Is the ground state in a magnetic field rotationally symmetric?

(a) A particle in the plane has H = −∇² − BL + B²r²/4 + v, with L its angular momentum, B = 3 and v = 2r + 4/r². Let E(m) be its lowest energy with L = m. Without a field the ground state has m = 0. Prove or refute that it still has.
(b) As in (a), with v = 4r + 4/r².

Bounds are rounded outwards (lower ones down, upper ones up). Differences and percentages come from the rounded numbers as printed.

(a) For ψ = rᵐe^(imθ)f(r) with m ≥ 0, f is a radial function in 2m + 2 dimensions with V = v + B²r²/4 − mB, and E(−m) = E(m) + 2mB.

For m = 4, V = 9r²/4 + 2r − 12 + 4/r². Take f = φ = r⁴ e^(−5r), so that f′/φ = 4/r − 5. Averaging over the normalized φ², ⟨rⁿ⁺¹⟩/⟨rⁿ⟩ = (n + 18)/10, so ⟨1/r²⟩ = 25/68, ⟨1/r⟩ = 10/17, ⟨r⟩ = 9/5 and ⟨r²⟩ = 171/50. Then
  kinetic = ⟨25 − 40/r + 16/r²⟩ = 25 − 400/17 + 100/17 = 125/17
  potential = ⟨9r²/4 + 2r − 12 + 4/r²⟩ = 1539/200 + 18/5 − 12 + 25/17 = 2603/3400
and E(4) ≤ 125/17 + 2603/3400 = 27603/3400 < 8.12.

For m = 0, V = 9r²/4 + 2r + 4/r². For real W(r), integrating ‖ψ′ + Wψ‖² by parts gives H = A†A + U, with A = d/dr + W and U = V + div W − W², where div W = W′ + W/r (it is enough to treat ψ that vanish near r = 0). As A†A ≥ 0, E(0) ≥ inf U, and a number lies under U if the difference can be written with no negative term. With W = ar, U = (9/4 − a²)r² + 2r + 2a + 4/r², and inf U is largest near a = 0.792. For W = r,
  div W = 2 and W² = r²
  U = 5r²/4 + 2r + 2 + 4/r²
  r²(U − 224/25) = 5r⁴/4 + 2r³ − 174r²/25 + 4 = r(r − 6/5)²(5r/4 + 5) + (81/25)(r − 10/9)² ≥ 0
so E(0) ≥ 224/25 = 8.96.

So the claim is false. Uncertified, the levels for m = 0 to 5 are 11.617, 9.438, 8.479, 8.127, 8.049 and 8.100. The proved E(0) − E(4) ≥ 8.96 − 8.12 = 0.84 is 24% of the numerical difference.

(b) For m = 3, V = 9r²/4 + 4r − 9 + 4/r². Take f = φ = r⁵ e^(−6r), so that f′/φ = 5/r − 6. Averaging over the normalized φ², ⟨rⁿ⁺¹⟩/⟨rⁿ⟩ = (n + 18)/12, so ⟨1/r²⟩ = 9/17, ⟨1/r⟩ = 12/17, ⟨r⟩ = 3/2 and ⟨r²⟩ = 19/8. Then
  kinetic = ⟨36 − 60/r + 25/r²⟩ = 36 − 720/17 + 225/17 = 117/17
  potential = ⟨9r²/4 + 4r − 9 + 4/r²⟩ = 171/32 + 6 − 9 + 36/17 = 2427/544
and E(3) ≤ 117/17 + 2427/544 = 363/32 < 11.35.

For m = 0, V = 9r²/4 + 4r + 4/r². With W = br + a/r, U = (9/4 − b²)r² + 4r + 2b − 2ab + (4 − a²)/r², and inf U is largest near a = −1.45 and b = 1.50. For W = 3r/2 − 3/(2r),
  div W = 3 and W² = 9r²/4 − 9/2 + 9/(4r²)
  U = 4r + 15/2 + 7/(4r²)
  r²(U − 79/6) = 4r³ − 17r²/3 + 7/4 = (r − 1)²(4r + 1) + (4/3)(r − 3/4)² ≥ 0
so E(0) ≥ 79/6 > 13.16.

So the claim is false. Uncertified, the levels for m = 0 to 5 are 14.067, 11.998, 11.300, 11.260, 11.500 and 11.859. The proved E(0) − E(3) ≥ 13.16 − 11.35 = 1.81 is 64% of the numerical difference.